Rydberg blockade on a 13-site fragment of the face-centred cubic lattice, at detuning Δ = 0

Among 13 atoms, the blockaded pairs are 1–3, 1–4, 2–3, 2–4, 3–4, 4–6, 4–9, 5–7, 5–8, 5–10, 6–9, 7–9, 8–10, 10–11, 10–12, 10–13, 11–12, 11–13. No such pair may be doubly excited. In units of half the Rabi frequency, H = −Σ σˣᵢ − Δk on the allowed configurations, where k counts excited atoms and Δ = 0. Bound the lowest energy E₀.

Bounds, including those on Hψ/ψ, ⟨k⟩ and the cliques' levels, are rounded outwards (lower ones down, upper ones up). Widths come from the printed bounds.

Keeping the blockade only inside the cliques {1}, {2,3,4}, {5,8,10}, {6,9}, {7}, {11,12}, {13} enlarges the space, which can only lower the energy. Each clique is then a superatom whose drive grows as √size, with lowest level −√3 > −1.733, −√2 > −1.415 and −√1 = −1, so E₀ ≥ −2×1.733 − 2×1.415 − 3×1 = −9.296.

Off-diagonal elements are ≤ 0, so E₀ ≥ min Hψ/ψ for any ψ > 0 (Barta). The N(k) configurations with k excitations leave at most F(k) atoms free to be excited. Take ψ = 0.73ᵏ. Then Hψ/ψ (last column) is lowest for an excited set that leaves the most free:
k | N | such a set | its free atoms | F | −k/0.73 − 0.73F ≥
0 | 1 | {} | {1…13} | 13 | −9.49
1 | 13 | {1} | {2,5…13} | 10 | −8.67
2 | 60 | {1,2} | {5…13} | 9 | −9.31
3 | 121 | {1,2,6} | {5,7,8,10,11,12,13} | 7 | −9.22
4 | 115 | {1,2,6,7} | {8,10,11,12,13} | 5 | −9.13
5 | 54 | {1,2,6,7,8} | {11,12,13} | 3 | −9.04
6 | 12 | {1,2,6,7,8,12} | {13} | 1 | −8.95
7 | 1 | {1,2,6,7,8,12,13} | {} | 0 | −9.59
So this ψ gives E₀ ≥ −9.59. From above, ψ = 0.65ᵏ weights the rows by N×0.4225ᵏ ≈ 1, 5.49, 10.7, 9.13, 3.66, 0.727, 0.0683, 0.00240. The unrounded weights give ⟨k⟩ ≥ 2.371, so E₀ ≤ −(2/0.65)⟨k⟩ ≤ −7.29.

Now let ψ be any function of k. Barta gives E₀ ≥ −9.15 if every ratio r(k) = ψ(k+1)/ψ(k) has F(k)r(k) ≤ 9.15 − k/r(k−1). Rounding each down:
  r(0) = 9.15/13 → 0.703
  r(1) = (9.15 − 1/0.703)/10 → 0.772
  r(2) = (9.15 − 2/0.772)/9 → 0.728
  r(3) = (9.15 − 3/0.728)/7 → 0.718
  r(4) = (9.15 − 4/0.718)/5 → 0.715
  r(5) = (9.15 − 5/0.715)/3 → 0.718
  r(6) = (9.15 − 6/0.718)/1 → 0.793
and finally 9.15 − 7/0.793 ≈ 0.32 ≥ 0. This is a tridiagonal eigenproblem with squared off-diagonals (k+1)F(k) = 13, 20, 27, 28, 25, 18, 7. Rayleigh's upper bound replaces F(k) by its mean (k+1)N(k+1)/N(k), giving 13, 2²×60/13 ≈ 18.5, 3²×121/60 ≈ 18.2, 4²×115/121 ≈ 15.2, 5²×54/115 ≈ 11.7, 6²×12/54 ≈ 8.00, 7²×1/12 ≈ 4.08.

Or each excited atom brings its own factor:
atoms | neighbours | factor | true occupation ≈
1, 2, 12, 13 | 1: {3,4} | 0.86 | 0.38
6, 8 | 6: {4,9} | 0.79 | 0.35
7 | 7: {5,9} | 0.84 | 0.30
3, 11 | 3: {1,2,4} | 0.43 | 0.07
5, 9 | 5: {7,8,10} | 0.54 | 0.10
4, 10 | 4: {1,2,3,6,9} | 0.28 | 0.02
Of the 377 configurations, none is worse than the first of these three:
  {3,6,7,8,11} excited, none free: −2/0.43 − 2/0.79 − 1/0.84 ≥ −8.374
  {1,2,6,7,8,11} excited, none free: −2/0.86 − 2/0.79 − 1/0.84 − 1/0.43 ≥ −8.374
  {1,2,6,7,8,12,13} excited, none free: −4/0.86 − 2/0.79 − 1/0.84 ≥ −8.374
So E₀ ≥ −8.374, against −9.59 with one factor.

Barta's and Rayleigh's bounds, each optimized separately, with parameters counted after symmetry and widths relative to the 7.6938 that driving provably gains:
  ψ(k), from the two tridiagonal eigenvalues (7 parameters): [−9.1447, −7.3311], 24%
  a factor per excited atom (6 parameters): [−8.3624, −7.6744], 8.9%
  × a function of k (12 parameters): [−8.1934, −7.6792], 6.7%
  × a factor per free atom (16 parameters, 0.1 s): [−7.7376, −7.6933], 0.58%
  × second-neighbour pair factors (21 parameters, 0.1 s): [−7.7165, −7.6935], 0.30%
  eigenvector (all 377 configurations): [−7.6939, −7.6938]

Eigenvectors also give E₀ ≥ −7.0276 at Δ = −0.25 and −8.4658 at 0.25. By concavity in Δ, the ground state's ⟨k⟩ lies between 4(7.6938 − 7.0276) = 2.6648 and 4(8.4658 − 7.6938) = 3.088.